Zero-point energy of ¹³⁸Ba¹²⁷I from local energies

The ²Σ⁺ state of ¹³⁸Ba¹²⁷I, not rotating and with electron spin ignored, is modelled in cm⁻¹ on the whole line by

H = −0.3086 d²/dx² + V, V = 17350y² + 200y³ + 400y⁴, y = 1 − e⁻ˣ < 1.

Here x = 1.1(r − 3.142) for a bond length r in Å, and the reduced mass 66.088 u gives the kinetic coefficient K = 0.3086. V was fitted to CCSD(T)/def2-TZVPP energies from 2.86 to 3.50 Å (rms error 0.7 cm⁻¹ about its unrounded minimum) and made to keep a single well outside that range; the rounded numbers define H.

Enclose the lowest eigenvalue E₀, and test the spectroscopic formulas for ¹³⁸Ba¹²⁷I against it. All claims are about this model, not about experiment.

Bounds, including any figure marked "at least", are rounded outwards (lower ones down, upper ones up). Slacks and percentages come from the printed numbers.

Expanding, V = 17350(x² − 0.9885x³ + 0.5891x⁴ + …). Perturbation theory then gives levels Y₀₀ + ωₑ(v + ½) − ωₑxₑ(v + ½)², with ωₑ = 2√(0.3086·17350) = 146.34493500, ωₑxₑ = 0.29266882 and Dunham's constant Y₀₀ = 0.00221437.

A Morse curve D(y − η)² has levels (2v + 1)√(KD)(1 − η) − K(v + ½)². With D = 17325 and η = 0, V minus that curve is about 25y² + 200y³ + 400y⁴, which is at least −0.0001 (lowest at y = −0.250). So

E₀ ≥ √(0.3086·17325) − 0.3086/4 − 0.0001 ≥ 73.042.

For A = d/dx + W(y), H = K A†A + U with U = V − KW² + K(1 − y)dW/dy, so E₀ ≥ min U. A linear W repeats the Morse comparison. A term wy² in W would cancel the 200y³ at w ≈ 1.37, and keeps U bounded below for |w| < √(400/0.3086) = 36.0. Take

W = −0.49424 + 237.12y + 1.365y²,
U ≈ 73.09985 − 0.0005007y − 1.737y² + 0.2316y³ + 399.4y⁴.

U has minima 73.09796 at y = −0.047 and 73.09796 at y = 0.046, so E₀ ≥ 73.0979. That removes 94% of the Morse bound's slack. It is still 0.0036 under the best upper bound below, 73.10150679. In an uncertified grid solution the discarded K⟨A†A⟩ accounts for under 10⁻⁵ cm⁻¹, and the rest is the mean of U above the bound.

From above, take φ = exp(−236.51x − 237e⁻ˣ). Integrating by parts, 474⟨yⁿ⁺¹⟩ = (0.98 − n)⟨yⁿ⟩ + n⟨yⁿ⁻¹⟩, so ⟨y⟩ = 0.002068, ⟨y²⟩ = 0.00210961740, ⟨y³⟩ = 4.184×10⁻⁶ and ⟨y⁴⟩ = 1.3334×10⁻⁵. The kinetic energy is 0.3086·236.51/2, and

E₀ ≤ ⟨H⟩ ≈ 36.4934930 + 36.6018620 + 0.0008368 + 0.0053337, at most 73.101526.

The local energy Hφ/φ ≈ 73.0641 − 1.463y + 16.25y² + 200y³ + 400y⁴ has variance σ² = 0.0058426. Also V ≥ 17300y², which puts E₁ above 218.5. Temple's inequality, E₀ ≥ ⟨H⟩ − σ²/(E₁ − ⟨H⟩), then lowers ⟨H⟩ by 0.0058426/(218.5 − 73.101526) ≈ 0.0000402, to E₀ ≥ 73.101485.

Now multiply φ by a polynomial F(y). Any positive ψ gives Barta's bound E₀ ≥ min Hψ/ψ, which is the factorization with W = −ψ′/ψ; a linear program chooses F for it. Temple's bound uses the F of lowest energy (Ritz's). Each slack is the distance below 73.10150679, relative to the anharmonic shift |E₀ − ωₑ/2| = 0.0710.

degree ≤ | Barta | slack | Temple | slack | Ritz (upper) | time
0 | 72.804 | 419% | 73.101485 | 0.031% | 73.101526 | 300 ms
2 | 73.048 | 75% | 73.101494 | 0.018% | 73.1015129 | 300 ms
4 | 73.0960 | 7.8% | 73.10150677 | 2.8×10⁻⁵% | 73.10150680 | 400 ms
6 | 73.101413 | 0.13% | 73.10150678 | 1.4×10⁻⁵% | 73.10150679 | 700 ms
8 | 73.10150590 | 0.0013% | 73.10150678 | 1.4×10⁻⁵% | 73.10150679 | 1.2 s

Barta's certificate for degree ≤ 6 is F = 1 + 0.0042871y − 0.060408y² − 0.49244y³ − 1.056y⁴ − 0.747y⁵ + 1.352y⁶. Its local energy dips to 73.1014138 at y = −0.087, 73.1014137 at y = −0.005 and 73.1014136 at y = 0.072, while φ has an rms width of 0.046 in y. Sturm's theorem shows that neither F nor (H − 73.101413)(Fφ)/φ has a root with y ≤ 1.

Barta's bound passes Temple's for φ alone at degree 8. For ¹³⁸Ba¹²⁷I the best enclosure is 73.10150678 ≤ E₀ ≤ 73.10150679 cm⁻¹. Hence ωₑ/2 = 73.1725 is too high by at least 0.070, ωₑ/2 − ωₑxₑ/4 = 73.09930 is too low by at least 0.0022 and ωₑ/2 − ωₑxₑ/4 + Y₀₀ = 73.10151467 is too high by at least 7.8×10⁻⁶.

Gaps and ratios use the printed bounds unless stated. Intermediate decimals and uncertified values are each rounded from full precision. The final lower bound is the table's at degree 6, and the worked certificates are lower rungs.